Casimir inequalities for a spin-(1, ½, ½, ½) Heisenberg strip with four sites, three hexagons and three octagons per cell

Each cell n ∈ ℤ has spins aₙ, bₙ, cₙ and dₙ of lengths 1, ½, ½ and ½ (ħ = 1), and

H = Σₙ [aₙ·bₙ + bₙ·cₙ + bₙ·dₙ + aₙ·aₙ₊₁ + cₙ·cₙ₊₁ + dₙ·dₙ₊₁].

Bound the ground-state energy per cell, e, in exact rationals by adding angular momenta.

Bounds and percentage ranges are rounded outwards (lower ends down, upper ends up). The gap and percentages come from the printed bounds.

Averaged over n, let x = ⟨aₙ·bₙ⟩, y = ⟨bₙ·cₙ + bₙ·dₙ⟩/2, z = ⟨aₙ·aₙ₊₁⟩ and u = ⟨cₙ·cₙ₊₁ + dₙ·dₙ₊₁⟩/2, so that e = x + 2y + z + 2u. A block here is two groups of spins, with one coupling inside each and one between them. The pairs in a group of total length A add up to [A(A + 1) − Σs(s + 1)]/2, and groups of lengths A ≥ B have a scalar product in [−B(A + 1), AB]. A block's lowest level, averaged over its images under the lattice's symmetries, is a linear inequality on the means, and a linear program combines these.

Single bonds give x ≥ −1, y ≥ −3/4, z ≥ −2 and u ≥ −3/4, so e ≥ −1 − 3/2 − 2 − 3/2 = −6.

Blocks of three spins:
- b₁·(a₁ + c₁) ≥ −½×(3/2 + 1), so x + y ≥ −5/4 (the last optimum had −7/4).
- c₂·(c₁ + b₂) ≥ −½×(1 + 1), so y + u ≥ −1 (was −3/2).
- a₂·(a₁ + a₃) ≥ −1×(2 + 1), so z ≥ −3/2 (was −2).
- c₂·(c₁ + c₃) ≥ −½×(1 + 1), so u ≥ −1/2 (was −3/4).
Then e = (x + y) + (y + u) + z + u ≥ −5/4 − 1 − 3/2 − 1/2 = −17/4 = −4.25. An optimal point is x = −3/4, y = −1/2, z = −3/2, u = −1/2.

Blocks of four spins:
- b₁·(a₁ + c₁ + d₁) ≥ −½×(2 + 1), so x + 2y ≥ −3/2 (was −7/4).
- a₂·(a₁ + b₂ + a₃) ≥ −1×(5/2 + 1), so x + 2z ≥ −7/2 (was −15/4).
- c₂·(c₁ + b₂ + c₃) ≥ −½×(3/2 + 1), so y + 2u ≥ −5/4 (was −3/2).
Then e = (1/2)(x + 2y) + (1/2)(x + 2z) + (y + 2u) ≥ −3/4 − 7/4 − 5/4 = −15/4 = −3.75. An optimal point is x = −1, y = −1/4, z = −5/4, u = −1/2. Such blocks of five or six gain nothing in x, y, z and u alone.

All two-group blocks of up to six among nine consecutive spins (ordered a₁, b₁, c₁, d₁, a₂, …), with 18 unknowns, stay at −15/4.

From above, take products of blocks in which two groups at full length are coupled to their least total spin. The projection theorem gives the moments, and a bond between blocks has their product. Periods of 1 and 2 cells were searched.
- Single spins, repeated every two cells: point a₁, c₁, d₁, b₂ up and b₁, a₂, c₂, d₂ down. Then x = −1/2, y = −1/4, z = −1 and u = −1/4, so e ≤ −5/2 = −2.5.
- Pairs: nothing lower was found.
- Up to five spins, repeated every two cells: couple a₁ + c₁ + d₁ (spin 2) with b₁ to total spin 3/2, pointing up, so that, for example, ⟨a₁·b₁⟩ = −3/4, ⟨b₁·c₁⟩ = −3/8, ⟨aᶻ₁⟩ = 9/10, ⟨cᶻ₁⟩ = 9/20 and ⟨bᶻ₁⟩ = −3/10; likewise a₂ + c₂ + d₂ with b₂, pointing down. Then x = −3/4, y = −3/8, z = −81/100 and u = −81/400, so e ≤ −543/200 = −2.715.

Numerically, weighted clusters of 11 spins certify e ≥ −3.629 (0.2 s for the best cluster tried), and a matrix-product state of bond dimension 32 certifies e ≤ −3.355 (1 s). The gap between the rational bounds −15/4 and −543/200 is 1.035, about 31% of |e| ≈ 3.355. By the numerical bounds, the rational lower bound's own error is 11 to 39% of that gap.

The matrix-product state has x = −0.650, y = −0.347, z = −1.268 and u = −0.372 (uncertified). Its excess over −15/4, which includes its own error, is the sum of each inequality's slack times its multiplier:

inequality | slack | multiplier | product
x + 2y ≥ −3/2 | 0.156 | 1/2 | 0.078
x + 2z ≥ −7/2 | 0.314 | 1/2 | 0.157
y + 2u ≥ −5/4 | 0.159 | 1 | 0.159

These products, from the rounded means, add up to 0.394.

With coupling J on the u bonds, e = x + 2y + z + 2Ju. The inequalities above give:

J | optimal x, y, z, u | e ≥
0 to 1 | −1/2, −1/2, −3/2, −3/8 | −3 − (3/4)J
1 to 4 | −1, −1/4, −5/4, −1/2 | −11/4 − J